Temple and Schur bounds for V₄ as a cubane

Sites 1, 2, 4 are V⁴⁺ (s = 1/2); site 3 is V³⁺ (s = 1). H = Σ J Sᵢ·Sⱼ over 6 bonds (model values, cm⁻¹):
J = 70 on 1–4
J = 60 on 1–2, 2–4
J = 40 on 2–3, 3–4
J = 35 on 1–3
Bound E(S), the lowest energy of total spin S, and find the ground state's spin.

Bounds are rounded outwards (lower ones down, upper ones up), and the squared elements w and the terms of Schur's sum are rounded up. Errors and differences come from the printed numbers.

With S(…) summing spins, H is H₀ = 70 S₁·S₄ + 60 S(1,4)·S₂ + 40 S(1,2,4)·S₃ plus V = −5 S₁·S₃. If S(1,4) and S(1,2,4) have spins a and b, H₀ has Kambe's levels ε = 5 a(a+1) + 10 b(b+1) + 20 S(S+1) − 115. Also −5 S₁·S₃ ≥ −5×(1/2)×1 = −2.5.

By Weyl, a sector's nth level is at least its nth ε − 2.5; ρ is this bound for n = 2. Its first Kambe state has ⟨H⟩ = η ≥ E, where each bond of V adds J × projection factors × the dot product of the groups it joins. V's squared elements w to other states follow from 6j symbols, and only nonzero ones are listed. Temple gives E ≥ η − Σw/(ρ − η) if η < ρ. The Schur complement gives E ≥ L if L < ρ and Σ w/(ε − 2.5 − L) ≤ η − L.

S = 1/2, 3 multiplets: (a, b) = (0, 1/2) at ε = −92.5, (1, 1/2) at −82.5, (1, 3/2) at −52.5.
  η = −92.5 + 0 = −92.5, and ρ = −85.
  To (1, 1/2) at −82.5: w = 5²×1/3 < 8.334
  To (1, 3/2) at −52.5: w = 5²×1/6 < 4.167
  Temple: E ≥ −92.5 − 12.501/7.5 ≥ −94.167.
  Schur: L = −93.58 works, as 8.334/8.58 + 4.167/38.58 ≤ 0.9714 + 0.1081 = 1.0795 ≤ 1.08.

S = 3/2, 3 multiplets: (a, b) = (0, 1/2) at ε = −32.5, (1, 1/2) at −22.5, (1, 3/2) at 7.5.
  η = −32.5 + 0 = −32.5, and ρ = −25.
  To (1, 1/2) at −22.5: w = 5²×1/12 < 2.084
  To (1, 3/2) at 7.5: w = 5²×5/12 < 10.42
  Temple: E ≥ −32.5 − 12.504/7.5 ≥ −34.168.
  Schur: L = −33.034 works, as 2.084/8.034 + 10.42/38.034 ≤ 0.2594 + 0.274 = 0.5334 ≤ 0.534.

Diagonalization certifies −93.2099 ≤ E(1/2) ≤ −93.2098. Errors from that upper end, relative to η − E ≈ −92.5 + 93.2098 = 0.7098, with Schur and Ritz keeping the lowest Kambe states exactly:
  Weyl: ≥ −95 (252%)
  Temple: ≥ −94.167 (135%)
  1 state: ≥ −93.58 (52%), ≤ −92.5 (100%)
  2 states: ≥ −93.230 (2.8%), ≤ −93.098 (16%)
Second-order perturbation theory, −92.5 − 8.334/10 − 4.167/40 ≈ −93.438, is too low by 32% of η − E.

For other spins Weyl gives E(5/2) ≥ 105 from (1, 3/2). So S = 1/2 is lowest, by between −33.034 + 93.2098 = 60.1758 and −32.5 + 93.2099 = 60.7099 cm⁻¹.